A moment hierarchy for spins 1/2 on a polyhedron of 6 quadrilaterals and 12 pentagons

All 26 sites have spin s = 1/2. H = Σ J Sᵢ·Sⱼ over 42 bonds:
J = 1 on the path 1–2–…–26, 1–4, 1–6, 2–7, 3–13, 3–16, 5–9, 5–12, 7–17, 8–19, 10–20, 11–22, 14–22, 15–24, 18–24, 20–25, 21–26, 23–26
It has 6.7×10⁷ states and 12 site symmetries. Enclose its ground-state energy E₀.

Bounds are rounded outwards (lower ones down, upper ones up). Gaps and percentages come from the printed bounds.

Luttinger–Tisza. As a matrix, J + diag(μ) ⪰ 0 for μ = 2.96 on {1,26}, 2.79 on {2,4,6,21,23,25}, 3.21 on {3,5,7,20,22,24} and 2.12 on {8…19}. Then H + ½Σ μSᵢ² is a sum of squares, and E₀ ≥ −½Σ μ s(s+1) = −½(2×2.96×0.75 + 6×2.79×0.75 + 6×3.21×0.75 + 12×2.12×0.75) ≥ −25.260. With s² instead, unentangled states have ⟨H⟩ ≥ −8.420.

Or split H into solvable pieces and their symmetry images, and add up the minima. S(A) sums the spins on the sites A:
  0.5 S₃·S(2,4,13,16) ≥ −0.5×(1/2)×(2 + 1) = −0.75 [6 images]
  0.5 S₁·S(2,4,6) ≥ −0.5×(1/2)×(3/2 + 1) = −0.625; likewise S₂₆·S(21,23,25)
  0.5 S₂·S(1,3,7) ≥ −0.5×(1/2)×(3/2 + 1) = −0.625 [6 images]
  0.5 S₈·S(7,9,19) ≥ −0.5×(1/2)×(3/2 + 1) = −0.625 [12 images]
Pairs in several pieces get their full J: 2×0.5 = 1 on 1–2, 2–3, 3–13, 8–9, 8–19 (and pairs equivalent by symmetry). So E₀ ≥ −6×0.75 − 2×0.625 − 6×0.625 − 12×0.625 = −17. Luttinger–Tisza's optimum would make 0.5 S₁·S(2,4,6) ≈ −1.11, below its minimum.

Singlets on 1–6, 2–7, 3–4, 5–12, 8–19, 9–10, 11–22, 13–14, 15–16, 17–18, 20–25, 21–26, 23–24 give E₀ ≤ −13×0.75 = −9.75.

Matrix-product states of spin 0 keeping 10, 30, 100 and 300 multiplets (11 s) certify E₀ ≤ −13.307, −13.600, −13.633 and −13.634. From below, minimize ⟨H⟩ over moments that obey ⟨O†O⟩ ≥ 0 for O in a growing span of operators, and two commutator conditions that any ground state meets. Quadratics are Sᵢ·Sⱼ, Sᵢ×Sⱼ and the symmetric traceless tensors SᵢᵃSⱼᵇ. Gaps are relative to the best trial energy, −13.634:
  the identity and the 26 spins, which is Luttinger–Tisza with the best μ (38 moments, <0.1 s): E₀ ≥ −25.227, gap 85%
  + quadratics on the 42 bonds (260 moments, 0.2 s): E₀ ≥ −15.220, gap 12%
  + quadratics on 126 pairs within distance 2 (1618 moments, 4 s): E₀ ≥ −14.842, gap 8.9%
  + ⟨[H, Sᵢ·Sⱼ×Sₖ]⟩ = 0 on connected sites (1618 moments, 4 s): E₀ ≥ −14.822, gap 8.7%
  + ⟨[O†, [H, O]]⟩ ≥ 0 on bonds (1618 moments, 5 s): E₀ ≥ −14.627, gap 7.3%
So −0.5626 ≤ E₀/26 ≤ −0.5243. Entanglement gains at least −8.42 + 13.634 = 5.214, and the enclosure's width, 0.993, is 19% of that.

The quadratics gain 10.385 in reaching −14.842. That bound falls to −14.943 (under 1% of the gain lost) without Sᵢ·Sⱼ, falls to −15.257 (4% of the gain lost) without Sᵢ×Sⱼ and falls to −14.852 (under 1% of the gain lost) without the tensors.

Uncertified mean ⟨Sᵢ·Sⱼ⟩ in the last relaxation (trial state in brackets), for 84 of the 325 pairs:
  distance 1: −0.406 (−0.393) on 6 pairs like 1–2, −0.371 (−0.361) on 12 pairs like 2–3, −0.253 (−0.207) on 12 pairs like 3–13, −0.394 (−0.346) on 6 pairs like 8–9, −0.389 (−0.398) on 6 pairs like 8–19
  distance 2: 0.196 (0.199) on 6 pairs like 1–3, 0.220 (0.212) on 6 pairs like 2–4
  distance 3: −0.057 (−0.048) on 12 pairs like 1–8
  distance 4: 0.041 (0.010) on 12 pairs like 1–10
  distance 5: −0.066 (−0.003) on 6 pairs like 1–20
The pieces' gap of 25% arises as the trial state's unrounded correlations give 0.5 S₃·S(2,4,13,16) ≈ −0.57 against −0.75, 0.5 S₁·S(2,4,6) ≈ −0.59 against −0.625, 0.5 S₂·S(1,3,7) ≈ −0.56 against −0.625 and 0.5 S₈·S(7,9,19) ≈ −0.48 against −0.625.

With ⟨H⟩ at most the trial energy, quadratics and commutators certify that in any ground state ⟨Sᵢ·Sⱼ⟩, averaged over the 12 pairs like 3–13, is in [−0.421, −0.08], out of [−0.75, 0.25]. Likewise S(S+1) ≤ 14.2, so the total spin is at most 3.